A ladder of bounds on the lowest ¹Σ⁺, ³Σ⁺ and ³Π levels of He₂H₃⁵⁺ (line, R = 1.5 bohr)

Two electrons move in the continuum around fixed nuclei: He(1), He(2), H(1), H(2) and H(3) lie on a line in that order, with spacing R, where R = 1.5. In atomic units Ĥ = h₁ + h₂ + 1/r₁₂, with h = −∇²/2 − 2/r_He(1) − 2/r_He(2) − 1/r_H(1) − 1/r_H(2) − 1/r_H(3). Energies omit the nuclear repulsion, 2·1/1.5 + 2/1.5 + 4/1.5 + 1/3 + 2·2/3 + 2·2/4.5 + 2/6 ≈ 8.222. The point group is C∞v, of whose rotations about the z axis only multiples of 45° are used to sort the states. In each of the sectors ¹Σ⁺ (totally symmetric), ³Σ⁺ and ³Π (transforming like x), the levels are E₀ ≤ E₁ ≤ …, with each multiplet counted once. Enclose E₀.

Bounds are rounded outwards (lower ones and ρ down, upper ones up). Percentage gaps come from the printed numbers.

The simplest bound unites the centres. With the hydrogen-like g_A = −∇²/2 − 7/r_A, h = (2/7)g_He(1) + (2/7)g_He(2) + (1/7)g_H(1) + (1/7)g_H(2) + (1/7)g_H(3), so dropping the repulsion and filling each g's shells gives at least −49 for singlets (1s²) and −30.625 for triplets (1s 2s). The states of h below −1.35 are counted by the eigenvalues above 1 of its Birman–Schwinger kernel. Expanding that in 1425 Sturmians, with a bound on the rest, shows that eigenvalue number 19 is at most 0.988, so there are only 18: 8×σ + 4×π + δ. Gaussian orbitals |i⟩ approximate those, and 4×σ + 2×π more allow for correlation. Bounds on their residuals prove h ≥ Σ eᵢ|i⟩⟨i| − 1.35(1 − P), where P projects on all 26. These are the main ones used below, with their radius about the centre of charge, their mean inverse distance from each kind of centre (which shows where they sit) and their e:

orbital | √⟨r²⟩ | ⟨1/r_He(1)⟩ | ⟨1/r_He(2)⟩ | ⟨1/r_H(1)⟩ | ⟨1/r_H(2)⟩ | ⟨1/r_H(3)⟩ | e
1σ | 1.50 | 0.98 | 1.77 | 0.60 | 0.31 | 0.21 | −4.667
2σ | 2.12 | 1.67 | 0.98 | 0.55 | 0.29 | 0.20 | −3.797
3σ | 1.79 | 0.42 | 0.66 | 1.09 | 0.87 | 0.42 | −3.086
4σ | 2.65 | 0.32 | 0.50 | 0.71 | 0.92 | 0.76 | −2.475
1π | 2.0 | 0.56 | 0.73 | 0.51 | 0.32 | 0.22 | −2.475
2π | 2.5 | 0.44 | 0.46 | 0.52 | 0.44 | 0.29 | −1.960
3π | 3.2 | 0.39 | 0.42 | 0.40 | 0.41 | 0.34 | −1.597

¹Σ⁺ has 12·13/2 (σ⊗σ) + 6·7/2 (π⊗π) + 1·2/2 (δ⊗δ) = 100 configurations. ³Σ⁺ has 12·11/2 (σ⊗σ) + 6·5/2 (π⊗π) = 81 configurations. ³Π has 12·6 (σ⊗π) + 6·1 (π⊗δ) = 78 configurations. Without repulsion a configuration has its bare energy, the sum of its e. A state with an electron outside P is only known to lie above −4.667 − 1.35 = −6.017, a ceiling on every bound from these orbitals. Bazley's projection restores part of the repulsion: by Cauchy–Schwarz, 1/r₁₂ is at least the operator that is (Q r₁₂ Q)⁻¹ on a set Q of configurations and 0 elsewhere, so that replacement lowers every level.

Alone in Q, a configuration is lifted by 1/⟨r₁₂⟩, which is less than its true ⟨1/r₁₂⟩, while the others stay at their bare energies. The lowest few are:

sector | configuration | bare | ⟨r₁₂⟩ | bare + 1/⟨r₁₂⟩ | ⟨1/r₁₂⟩
¹Σ⁺ | (1σ)² | −4.667 − 4.667 = −9.334 | 1.204 | −8.50 | 1.13
¹Σ⁺ | 1σ 2σ | −4.667 − 3.797 = −8.464 | 1.233 | −7.65 | 1.12
¹Σ⁺ | 1σ 3σ | −4.667 − 3.086 = −7.753 | 2.493 | −7.35 | 0.586
¹Σ⁺ | (2σ)² | −3.797 − 3.797 = −7.594 | 1.585 | −6.96 | 0.982
³Σ⁺ | 1σ 2σ | −4.667 − 3.797 = −8.464 | 1.839 | −7.92 | 0.619
³Σ⁺ | 1σ 3σ | −4.667 − 3.086 = −7.753 | 2.557 | −7.36 | 0.465
³Σ⁺ | 1σ 4σ | −4.667 − 2.475 = −7.142 | 3.393 | −6.85 | 0.379
³Σ⁺ | 2σ 3σ | −3.797 − 3.086 = −6.883 | 3.215 | −6.57 | 0.380
³Π | 1σ 1π | −4.667 − 2.475 = −7.142 | 1.948 | −6.63 | 0.604
³Π | 1σ 2π | −4.667 − 1.960 = −6.627 | 2.699 | −6.26 | 0.441
³Π | 2σ 1π | −3.797 − 2.475 = −6.272 | 2.152 | −5.81 | 0.548
³Π | 1σ 3π | −4.667 − 1.597 = −6.264 | 3.291 | −5.96 | 0.387

With Q made of all configurations of the lowest orbitals (48 s in all), each sector's first two levels are bounded as follows:

orbitals | size of Q in ¹Σ⁺ | E₀ ≥ | E₁ ≥ | size of Q in ³Σ⁺ | E₀ ≥ | E₁ ≥ | size of Q in ³Π | E₀ ≥ | E₁ ≥
1 | 1 | −8.504 | −8.464 | 0 | −8.464 | −7.753 | 0 | −7.142 | −6.627
2 | 3 | −8.480 | −7.753 | 1 | −7.921 | −7.753 | 0 | −7.142 | −6.627
3 | 6 | −8.467 | −7.637 | 3 | −7.911 | −7.351 | 0 | −7.142 | −6.627
4 | 10 | −8.458 | −7.636 | 6 | −7.905 | −7.340 | 0 | −7.142 | −6.627
7 | 16 | −8.445 | −7.628 | 10 | −7.905 | −7.339 | 5 | −6.627 | −6.621
11 | 31 | −8.439 | −7.611 | 22 | −7.895 | −7.336 | 14 | −6.617 | −6.264
18 | 47 | −8.434 | −7.604 | 34 | −7.893 | −7.334 | 36 | −6.603 | −6.242
22 | 71 | −8.418 | −7.596 | 55 | −7.888 | −7.333 | 55 | −6.600 | −6.233
26 | 100 | −8.402 | −7.577 | 81 | −7.881 | −7.330 | 78 | −6.589 | −6.232

For a normalized ψ of K symmetrized correlated Gaussians, λ = ⟨Ĥ⟩ is an upper bound and r = (Ĥ − λ)ψ is the residual. If λ < ρ ≤ E₁, then (Ĥ − E₀)(Ĥ − ρ) ≥ 0, which gives Temple's E₀ ≥ λ − ‖r‖²/(ρ − λ). Even with half its kinetic energy, h is certified to stay above −7.9. So with T the electrons' kinetic energy and any s > 0, Ĥ + c ≥ (T + s)/2 for c = 15.8 + s/2. Dividing the product by Ĥ + c discounts the residual's short wavelengths, and gives the weighted bound E₀ ≥ λ − μ(ρ + c)/(ρ − λ) for a certified μ ≥ 2⟨r|(T + s)⁻¹|r⟩. Both norms are rounded up far enough to cover the rounding of λ.

¹Σ⁺ has ρ = −7.577, s = 5 and c = 18.3:

K | λ | ‖r‖² | μ | Temple's bound | weighted bound | seconds
4 | −8.203 | 8.04 | 0.214 | −21.1 | −11.869 | 0.3
8 | −8.298 | 5.38 | 0.0797 | −15.76 | −9.484 | 0.5
16 | −8.333 | 3.42 | 0.0264 | −12.86 | −8.708 | 1.2
32 | −8.3457 | 2.17 | 0.00642 | −11.17 | −8.4353 | 2.5
64 | −8.3484 | 0.957 | 0.00104 | −9.59 | −8.3629 | 6.4
128 | −8.34881 | 0.416 | 0.000106 | −8.888 | −8.35029 | 20
256 | −8.348850 | 0.171 | 1.08×10⁻⁵ | −8.571 | −8.349001 | 67

In the last row ρ − λ = 0.771850, so the weighted bound subtracts 1.08×10⁻⁵·10.723/0.771850 ≤ 0.000151.

³Σ⁺ has ρ = −7.33, s = 5 and c = 18.3:

K | λ | ‖r‖² | μ | Temple's bound | weighted bound | seconds
4 | −7.726 | 8.88 | 0.192 | −30.2 | −13.045 | 0.2
8 | −7.813 | 6.26 | 0.0740 | −20.8 | −9.494 | 0.5
16 | −7.847 | 3.91 | 0.0255 | −15.41 | −8.389 | 1.1
32 | −7.859 | 2.33 | 0.00612 | −12.27 | −7.986 | 2.2
64 | −7.8619 | 1.10 | 0.00106 | −9.93 | −7.8838 | 5.7
128 | −7.86241 | 0.432 | 0.000124 | −8.674 | −7.86497 | 18
256 | −7.862457 | 0.168 | 1.30×10⁻⁵ | −8.178 | −7.862725 | 68

In the last row ρ − λ = 0.532457, so the weighted bound subtracts 1.30×10⁻⁵·10.97/0.532457 ≤ 0.000268.

³Π has ρ = −6.232, s = 5 and c = 18.3 (its Gaussians also reach ³Φ, which Bazley's bound puts above −6.017):

K | λ | ‖r‖² | μ | Temple's bound | weighted bound | seconds
4 | −6.470 | 4.28 | 0.114 | −24.5 | −12.251 | 0.3
8 | −6.534 | 3.05 | 0.0476 | −16.7 | −8.437 | 0.7
16 | −6.563 | 2.15 | 0.0184 | −13.06 | −7.234 | 1.9
32 | −6.573 | 1.18 | 0.00477 | −10.04 | −6.742 | 4.4
64 | −6.5753 | 0.595 | 0.000987 | −8.31 | −6.6100 | 12
128 | −6.57570 | 0.280 | 0.000250 | −7.391 | −6.58448 | 34
256 | −6.57579 | 0.133 | 4.83×10⁻⁵ | −6.963 | −6.57749 | 130

In the last row ρ − λ = 0.34379, so the weighted bound subtracts 4.83×10⁻⁵·12.068/0.34379 ≤ 0.00170.

Here are the lower bounds together. In brackets is each one's gap to the best upper bound, relative to the ionization energy (the ion's ground energy, from a separate trial function, less this level's upper bound: −4.665 + 8.348 = 3.683 for ¹Σ⁺, −4.665 + 7.862 = 3.197 for ³Σ⁺, −4.665 + 6.575 = 1.910 for ³Π).

method | ¹Σ⁺ | ³Σ⁺ | ³Π
united centres | −49 (1104%) | −30.625 (712%) | −30.625 (1259%)
bare | −9.334 (27%) | −8.464 (19%) | −7.142 (30%)
Bazley, one configuration | −8.504 (4.2%) | −7.921 (1.8%) | −6.629 (2.8%)
Bazley, 26 orbitals | −8.402 (1.4%) | −7.881 (0.58%) | −6.589 (0.69%)
Temple | −8.571 (6.0%) | −8.178 (9.9%) | −6.963 (20%)
weighted | −8.349001 (0.0041%) | −7.862725 (0.0084%) | −6.57749 (0.089%)
E₀ ∈ | [−8.349001, −8.348850] | [−7.862725, −7.862457] | [−6.57749, −6.57579]

³Σ⁺ − ¹Σ⁺ is in [0.486125, 0.486544], and the first row whose bound on ³Σ⁺ proves that order is "Bazley, one configuration". ³Π − ¹Σ⁺ is in [1.771360, 1.773211], and the first row whose bound on ³Π proves that order is "bare". Adding at least 8.222 for the centres puts ¹Σ⁺ above −0.128, at least 3.872 above separated ground-state He⁺ + He⁺ + H⁺ + H⁺ + H⁺ (−2 − 2 = −4). Adding at least 8.222 for the centres puts ³Σ⁺ above 0.359, at least 4.359 above separated ground-state He⁺ + He⁺ + H⁺ + H⁺ + H⁺. The lowest triplet is ³Σ⁺, as the same methods give ³Π ≥ −6.57749 and at least −6.017 in every other sector. The last trial functions have these means, which are not bounds (Σ runs over the electrons, and equivalent centres are averaged):

state | kinetic energy | r₁₂ | 1/r₁₂ | Σ1/r_He(1) | Σ1/r_He(2) | Σ1/r_H(1) | Σ1/r_H(2) | Σ1/r_H(3)
¹Σ⁺ | 3.459 | 1.51 | 0.854 | 2.211 | 3.025 | 1.166 | 0.611 | 0.415
³Σ⁺ | 4.185 | 1.99 | 0.573 | 2.577 | 2.603 | 1.213 | 0.631 | 0.418
³Π | 2.777 | 2.25 | 0.522 | 1.529 | 2.316 | 1.100 | 0.645 | 0.439